Spectral gap of a quantum graph with 14 vertices and 22 wires

The wires are AC, AD, CF, DE, DK, FH, FI, GH, HJ, IL, JM, LM of length 1; AB, BE, BG, CN, DH, EG, FK, IM, JK, KL of length 2. The Hamiltonian is −d²/dx², with ψ continuous and outgoing slopes that add up to zero at each vertex, so λ₁ = 0. Bound the gap λ₂. Does deleting a wire raise it or lower it?

Bounds are rounded outwards (lower ones down, upper ones up). Percentages and ratios come from the printed bounds.

Cutting CN disconnects the graph, so rearrangement compares it only with an interval of the same length 32 (Nicaise): λ₂ ≥ π²/1024 ≥ 0.00963.

From above, take ψ linear on each wire, with A = 5, B = 11, C = 1, D = 3, E = 8, F = −3, G = 7, H = 0, I = −9, J = −6, K = −4, L = −10, M = −10, N = 2.

wire | ℓ | ∫ψ′² | ∫ψ | ∫ψ²
AB | 2 | 18 | 16 | 134
AC | 1 | 16 | 3 | 31/3
AD | 1 | 4 | 4 | 49/3
BE | 2 | 9/2 | 19 | 182
BG | 2 | 8 | 18 | 494/3
CF | 1 | 16 | −1 | 7/3
CN | 2 | 1/2 | 3 | 14/3
DE | 1 | 25 | 11/2 | 97/3
DH | 2 | 9/2 | 3 | 6
DK | 1 | 49 | −1/2 | 13/3
EG | 2 | 1/2 | 15 | 338/3
FH | 1 | 9 | −3/2 | 3
FI | 1 | 36 | −6 | 39
FK | 2 | 1/2 | −7 | 74/3
GH | 1 | 49 | 7/2 | 49/3
HJ | 1 | 36 | −3 | 12
IL | 1 | 1 | −19/2 | 271/3
IM | 2 | 1/2 | −19 | 542/3
JK | 2 | 2 | −10 | 152/3
JM | 1 | 16 | −8 | 196/3
KL | 2 | 18 | −14 | 104
LM | 1 | 0 | −10 | 100
all | 32 | 314 | 1/2 | 4067/3

With its mean removed, λ₂ ≤ 314/(4067/3 − (1/2)²/32) = 120576/520573 ≤ 0.2317.

On all such functions, ∫ψ′² − 0.21∫ψ² has the diagonal (2.22, 1.08, 2.22, 3.15, 1.65, 3.15, 1.65, 3.15, 2.22, 2.22, 2.01, 2.22, 2.22, 0.36) and the off-diagonals −1.035 for ℓ = 1 and −0.57 for ℓ = 2. Of its pivots 2.22, 0.934, 1.66, 2.40, 0.635, 2.33, −0.613, 8.07, 1.87, 2.09, 2.19, 1.50, 0.293, 0.181, one is negative, so these functions' gap exceeds 0.21. The rest of a general ψ vanishes at the vertices, adds its energy without a cross term, and costs at least π²/4. By Cauchy–Schwarz, 1/λ₂ ≤ 1/0.21 + 4/π², so λ₂ ≥ 0.1935. Dividing the wires into equal elements, the same two arguments give:

length | nodes | lower | upper | width/upper | time
1 | 24 | 0.2165 | 0.2215 | 2.3% | 1 ms
1/2 | 56 | 0.2172 | 0.2185 | 0.59% | 3 ms
1/4 | 120 | 0.21740 | 0.21770 | 0.14% | 9 ms
1/8 | 248 | 0.217440 | 0.217515 | 0.034% | 40 ms

On a wire of length ℓ, a solution of energy k² is fixed by its end values, which allows an exact count. The number of levels below k² is Σ⌊kℓ/π⌋ plus the number of negative Gaussian pivots of the vertex matrix with diagonal Σ cot kℓ and off-diagonals −1/sin kℓ.

Here every kℓ is below π, so only the pivots count.

k | pivots, A to N | count
0.46631 | 4.72, 1.90, 3.48, 5.04, 1.11, 4.75, −3.24, 11.6, 3.89, 4.29, 4.17, 3.03, 0.015, 0.0068 | 1
0.46632 | 4.72, 1.90, 3.48, 5.04, 1.11, 4.75, −3.24, 11.6, 3.89, 4.29, 4.17, 3.03, 0.014, −0.00083 | 2

The count alone gives 0.2174450 ≤ λ₂ ≤ 0.2174544, and its lower bound is 23 times the first one.

Deleting a wire removes both a connection and some length. The same count is repeated for each wire that lies on a loop.

deleted | trial ψ at its vertices | new λ₂ ≥ | new λ₂ ≤ | change of midpoint
DK | 3, −4 | 0.14680 | 0.14682 | −32%
GH | 7, 0 | 0.13503 | 0.13504 | −38%
AB | 5, 11 | 0.20116 | 0.20117 | −7.5%
FI | −3, −9 | 0.15986 | 0.15987 | −26%
HJ | 0, −6 | 0.16749 | 0.16750 | −23%
KL | −4, −10 | 0.21278 | 0.21279 | −2.1%
DE | 3, 8 | 0.16327 | 0.16328 | −25%
AC | 5, 1 | 0.15812 | 0.15813 | −27%
BG | 11, 7 | 0.22602 | 0.22603 | +3.9%
CF | 1, −3 | 0.13658 | 0.13659 | −37%
JM | −6, −10 | 0.18675 | 0.18676 | −14%
BE | 11, 8 | 0.24104 | 0.24105 | +11%
DH | 3, 0 | 0.21281 | 0.21282 | −2.1%
FH | −3, 0 | 0.19616 | 0.19617 | −9.8%
AD | 5, 3 | 0.20575 | 0.20576 | −5.4%
JK | −6, −4 | 0.22360 | 0.22361 | +2.8%
EG | 8, 7 | 0.23209 | 0.23210 | +6.7%
FK | −3, −4 | 0.22169 | 0.22170 | +2.0%
IL | −9, −10 | 0.22846 | 0.22847 | +5.1%
IM | −9, −10 | 0.24595 | 0.24596 | +13%
LM | −10, −10 | 0.23193 | 0.23194 | +6.7%

Among these, the largest rise is 13%, for IM, and the largest fall is 38%, for GH.